A one-dimensional mixture of four Bose gases with contact repulsion

Spinless particles fill an infinite line, with ħ = 1, total density 1 and pair potentials λc δ(x − x′). We bound the ground-state energy per particle, E, at λ = 0.05, 0.1, 0.5 and 5.

Species | Density | Mass | c with A | c with B | c with C | c with D
A (boson) | 0.1 | 1 | 8 | 3 | 1 | 0
B (boson) | 0.1 | 2 | 3 | 5 | 1 | 0
C (boson) | 0.3 | 1 | 1 | 1 | 2 | 2
D (boson) | 0.5 | 4 | 0 | 0 | 2 | 8

Bounds on E and e(γ) are rounded outwards (lower ones down, upper ones up). Gaps come from the printed numbers.

A Lieb–Liniger gas of density n, inverse mass μ and coupling g has the energy density μn³e(γ)/2, with γ = g/(μn). Here e rises from γ at weak coupling to π²/3, and is enclosed from its integral equation, at the unrounded γ. The lowest state of any symmetry is bosonic, so this is a lower bound for any set of species that share μ and g. Split H into such pieces, where the μ's of those that hold a species add to at most its 1/mass, and the g's of those that hold a pair to at most its λc. The pieces' energies add to a lower bound.

λ | Piece | n | μ | g | γ | e(γ) ≥ | Energy
0.05 | AB | 0.2 | 0.42 | 0.15 | 1.79 | 0.9733 | 0.00164
0.05 | CD | 0.8 | 0.1 | 0.1 | 1.25 | 0.7557 | 0.01935
0.05 | A | 0.1 | 0.58 | 0.25 | 4.31 | 1.646 | 0.00048
0.05 | B | 0.1 | 0.08 | 0.1 | 12.5 | 2.461 | 0.00010
0.05 | D | 0.5 | 0.15 | 0.3 | 4.00 | 1.584 | 0.01485
So E ≥ 0.0364. Unused coupling: AC 0.05, BC 0.05.
0.1 | AB | 0.2 | 0.49 | 0.3 | 3.06 | 1.368 | 0.00268
0.1 | CD | 0.8 | 0.12 | 0.2 | 2.08 | 1.078 | 0.03312
0.1 | A | 0.1 | 0.51 | 0.5 | 9.80 | 2.296 | 0.00059
0.1 | B | 0.1 | 0.01 | 0.2 | 200 | 3.225 | 0.00002
0.1 | D | 0.5 | 0.13 | 0.6 | 9.23 | 2.253 | 0.01831
So E ≥ 0.0547. Unused coupling: AC 0.1, BC 0.1.
0.5 | ABC | 0.5 | 0.27 | 0.14 | 1.04 | 0.6571 | 0.0111
0.5 | AB | 0.2 | 0.23 | 1.36 | 29.6 | 2.888 | 0.0027
0.5 | CD | 0.8 | 0.25 | 0.86 | 4.30 | 1.644 | 0.1052
0.5 | A | 0.1 | 0.5 | 2.5 | 50.0 | 3.042 | 0.0008
So E ≥ 0.119. Unused coupling: AC 0.36, BB 1, BC 0.36, CD 0.14, DD 3.14.
5 | ABC | 0.5 | 0.5 | 3.7 | 14.8 | 2.564 | 0.0801
5 | AC | 0.4 | 0.25 | 1.13 | 11.3 | 2.394 | 0.0192
5 | CD | 0.8 | 0.25 | 5.17 | 25.9 | 2.837 | 0.1816
5 | A | 0.1 | 0.25 | 35.17 | 1410 | 3.280 | 0.0004
So E ≥ 0.281. Unused coupling: AB 11.3, AC 0.17, BB 21.3, BC 1.3, CD 4.83, DD 34.83.

From above, a group of species shares one Lieb–Liniger wavefunction, with μ averaged over its particles and g over its pairs. Groups that overlap are independent, and add the mean field λc n n′ for each two of their species. Separate domains divide the line; n is then the density inside one, and its energy is weighted by its share.

λ | Group | Domain (share) | n | μ | g | γ | e(γ) ≤ | Energy
0.05 | AB | 1 (1) | 0.2 | 0.75 | 0.2375 | 1.58 | 0.8959 | 0.00269
0.05 | C | 1 (1) | 0.3 | 1 | 0.1 | 0.333 | 0.2589 | 0.00350
0.05 | D | 1 (1) | 0.5 | 0.25 | 0.4 | 3.20 | 1.404 | 0.02194
Mean field adds 0.01800, so E ≤ 0.0462.
0.1 | AB | 1 (1) | 0.2 | 0.75 | 0.475 | 3.17 | 1.395 | 0.00419
0.1 | C | 1 (1) | 0.3 | 1 | 0.2 | 0.667 | 0.4641 | 0.00627
0.1 | D | 1 (1) | 0.5 | 0.25 | 0.8 | 6.40 | 1.972 | 0.03081
Mean field adds 0.03600, so E ≤ 0.0773.
0.5 | AB | 1 (0.66) | 10/33 | 0.75 | 2.375 | 10.5 | 2.342 | 0.0161
0.5 | D | 1 (0.66) | 25/33 | 0.25 | 4 | 21.1 | 2.750 | 0.0986
0.5 | C | 2 (0.34) | 15/17 | 1 | 1 | 1.13 | 0.7028 | 0.0821
So E ≤ 0.197.
5 | AB | 1 (0.55) | 4/11 | 0.75 | 23.75 | 87.1 | 3.144 | 0.0312
5 | D | 1 (0.55) | 10/11 | 0.25 | 40 | 176 | 3.217 | 0.1662
5 | C | 2 (0.45) | 2/3 | 1 | 10 | 15.0 | 2.572 | 0.1715
So E ≤ 0.369.

Method | λ = 0.05 | λ = 0.1 | λ = 0.5 | λ = 5
E ≥, pieces of one species (0.04 s per λ) | 0.0266 | 0.0387 | 0.067 | 0.092
E ≥, pieces of up to two species (0.08 s) | 0.0364 | 0.0547 | 0.119 | 0.249
E ≥, pieces of up to three species (0.09 s) | 0.0364 | 0.0547 | 0.119 | 0.281
E ≥, pieces of up to four species (0.1 s) | 0.0364 | 0.0547 | 0.119 | 0.281
E ≤, all independent | 0.0462 | 0.0778 | 0.263 | 2.043
E ≤, one group | 0.0616 | 0.1118 | 0.365 | 0.821
E ≤, all apart | 0.0880 | 0.1464 | 0.369 | 0.716
E ≤, best grouping | 0.0462 | 0.0773 | 0.197 | 0.369
best gap/upper bound | 21% | 29% | 40% | 24%